Quantum Max Cut on a ring of 5 with a dangling site on each vertex, with weights

On 10 qubits, hᵢⱼ = (1 − SWAPᵢⱼ)/2 projects on a singlet. Bound the top eigenvalue λ of Σ w hᵢⱼ over the 10 edges:
w = 3 on 1–6, 2–7, 3–8, 4–9, 5–10
w = 2 on 1–2, 1–5, 2–3, 3–4, 4–5

Bounds are rounded outwards (lower ones down, upper ones up). Percentages come from the printed bounds, and the share of λ that the matching achieves is rounded down.

Any state's score bounds λ from below. A maximum cut, {1,3,7,9,10} | {2,4,5,6,8}, misses 4–5, and scores 23/2 as a product state. Singlets on the matching 1–6, 2–7, 3–8, 4–9, 5–10 leave 1/4 on the other edges, and score 15 + 10/4 = 17.5.

From above, a star of d edges has Σh ≤ (d+1)/2, so the positive parts of 2⟨h⟩ − 1 form a fractional matching. Its dual, yᵢ + yⱼ ≥ w with y = 3 on {1…5} (0 elsewhere), gives λ ≤ (25 + 15)/2 = 20.

Squares of Hermitian operators are nonnegative, and expand by h² = h and {hᵢⱼ, hᵢₖ} = (hᵢⱼ + hᵢₖ − hⱼₖ)/2. Images are under the 10 symmetries generated by (2 5)(3 4)(7 10)(8 9) and (1 2 3 4 5)(6 7 8 9 10).
  (9 − 2(h₁,₂ + h₁,₅) − 8h₁,₆)² = 81 − 22(h₁,₂ + h₁,₅) − 64h₁,₆ − 2h₂,₅ − 8(h₂,₆ + h₅,₆), weight 1, 5 images
The weighted sum is ≥ 0, with constant 5×81 = 405. Dropping non-edges, each coefficient of −h should reach 22w:
  1–2, 1–5, 2–3, 3–4, 4–5: 2×22 = 44
  1–6, 2–7, 3–8, 4–9, 5–10: 64, short by 2 each
Since h ≤ 1, λ ≤ (405 + 10)/22 < 18.8637.

Diagonalization certifies 18.20590 ≤ λ ≤ 18.20591. Measured from the lower end, the stars are 9.9% off and these squares 3.6%. At level k of a hierarchy, a semidefinite program finds the best sum of squares of degree-k polynomials in Paulis or swaps:
  Pauli level 1 (7 moments): λ ≤ 23.5677, 29% off
  swap level 1 (81 moments): λ ≤ 18.2214, 0.085% off
  Pauli level 2 (81 moments): λ ≤ 18.2104, 0.025% off
  swap level 1 plus products of two edges (153 moments): λ ≤ 18.20592, <0.001% off

Uncertified ⟨h⟩ at swap level 1 (in brackets, the top eigenstate), for one edge of each symmetry class: 0.40 (0.40) on 1–2, 0.95 (0.95) on 1–6.

Total spin 5 scores 0. For each lower total spin S, the top eigenvalue, and its bound from swap level 1 with ⟨hS²⟩ = S(S+1)⟨h⟩ imposed:
  S = 4, irrep [9,1], dimension 10 − 1 = 9: x/2 ≈ 5.659, where x⁴ − 22x³ + 146x² − 300x + 180 = 0; bound 5.823
  S = 3, irrep [8,2], dimension 45 − 10 = 35: 10.506; bound 11.202
  S = 2, irrep [7,3], dimension 120 − 45 = 75: 13.759; bound 15.048
  S = 1, irrep [6,4], dimension 210 − 120 = 90: 16.161; bound 17.279
  S = 0, irrep [5,5], dimension 252 − 210 = 42: 18.206; bound 18.222
Only S = 0 has a bound reaching λ.

By the printed squares alone, the matching achieves 17.5/18.8637 ≥ 92.7% of λ.